Two qubits with XY exchange, and one mode with transverse coupling

With Pauli matrices X, Y, Z and an untruncated oscillator a, in units of a's quantum,
H = X₁X₂ + Y₁Y₂ + a†a + (0.6X₁ + 0.3X₂)(a + a†).
Bound the ground energy E from below, by sums of squares and by constraints on the ground state's moments.

Bounds are rounded outwards (lower ones down, upper ones up). Gaps and percentages come from the printed numbers.

H is real and commutes with X₁X₂ and Y₁Y₂(−1)^(a†a). A Ritz state with up to 4 quanta gives E ≤ −2.03061721, which is S ≈ 0.0306 below the uncoupled level at −2.000. Dropping the square A†A with A = 0.6X₁ + 0.3X₂ + a leaves −0.45 + 0.64X₁X₂ + Y₁Y₂, so E ≥ −2.0900, a gap of 1.9 S.

Any other squares A†A may be dropped too, if what remains acts on the qubits alone. Letting A combine a, a† and qubit operators of the same symmetry gives −2.03106, closing 99% of that gap. Further terms in A, the best pair first, with the runners-up in brackets:
Y₁Y₂a and Y₁Y₂a†: −2.0306251, 99.99% closed (in their place, the pair with Z₁Z₂a would reach about −2.0306251 and that with X₁X₂a −2.0310508).

Pruned and rounded, such a certificate is H = R + Σ Qᵢⱼvᵢ†vⱼ, with Q positive semidefinite and given by its lower triangle:
v = (X₁, X₂, iZ₁Y₂, a, Y₁Y₂a, Y₁Y₂a†),
Q = [0.633; 0.205, 0.29; 0.38, −0.12, 0.499; 0.448, 0.3, 0.072, 0.722; 0.003, 0.03, −0.053, 0, 0.257; −0.069, 0.03, −0.099, 0, 0, 0.021].
Expanding reproduces H's terms with oscillators, here up to adjoints:
X₁a: 0.448 + 0.053 + 0.099 = 0.6
X₂a: 0.3
a†a: 0.722 + 0.257 + 0.021 = 1
iY₁Z₂a: 0.03 − 0.03 = 0
iZ₁Y₂a: 0.003 + 0.069 − 0.072 = 0
What remains is R = −1.443 + 0.59X₁X₂ + 0.24(Y₁Y₂ − Z₁Z₂), whose lowest eigenvalue gives E ≥ −2.033. This short version closes 96% of the first gap.

Allowing every A that is linear in the oscillator is the same as minimizing ⟨H⟩ over moments of degree 2 with all ⟨A†A⟩ ≥ 0, and gives −2.0306251. An eigenstate also has ⟨[H, O]⟩ = 0.
A ground state has ⟨O†[H, O]⟩ ≥ 0 as well, since O cannot lower its energy. One case limits the fourth moment:
O = a²: ⟨1.2X₁a†²a + 0.6X₂a†²a + 2a†²a²⟩ ≤ 0.

In the table O runs over the products whose commutator fits the degree, and ⟨Oᵢ†[H, Oⱼ]⟩ is a positive matrix.
constraints | moments | lower bound | gap/S | time
degree 2: squares | 15 | −2.0306251 | 2.6e-4 | 9 ms
and [H, O] | 15 | −2.0306219 | 1.5e-4 | 10 ms
and O†[H, O] | 15 | −2.0306219 | 1.5e-4 | 20 ms
degree 4: squares alone | 35 | −2.0306251 | 2.6e-4 | 20 ms
and O†[H, O] for O = a² | 35 | −2.03061723 | 6.5e-7 | 30 ms
and [H, O] | 35 | −2.03061723 | 6.5e-7 | 20 ms
and O†[H, O] | 35 | −2.03061723 | 6.5e-7 | 30 ms
Squares of degree 4 alone gain nothing, as their quartic terms cannot cancel. The solver's residuals are bounded with the ground state's ‖aᵏψ‖ ≤ 0.9ᵏ, which follows from taking those powers for O. Maximizing ⟨H⟩ under the last row's constraints gives E ≤ −2.0306172 with no trial state.

With ⟨H⟩ held below the Ritz bound, the sixth row encloses these moments of the equal mixture of ground states:
moment | first row's optimum (uncertified) | proved
⟨X₁X₂⟩ | −1.000 | [−1.0000, −0.9999]
⟨Y₁Y₂⟩ | −0.979 | [−0.9794, −0.9793]
⟨X₁a⟩ | −0.104 | [−0.1042, −0.1041]
⟨X₂a⟩ | 0.104 | [0.1041, 0.1042]
⟨a²⟩ | 0.031 | [0.0312, 0.0313]
⟨a†a⟩ | 0.011 | [0.0112, 0.0113]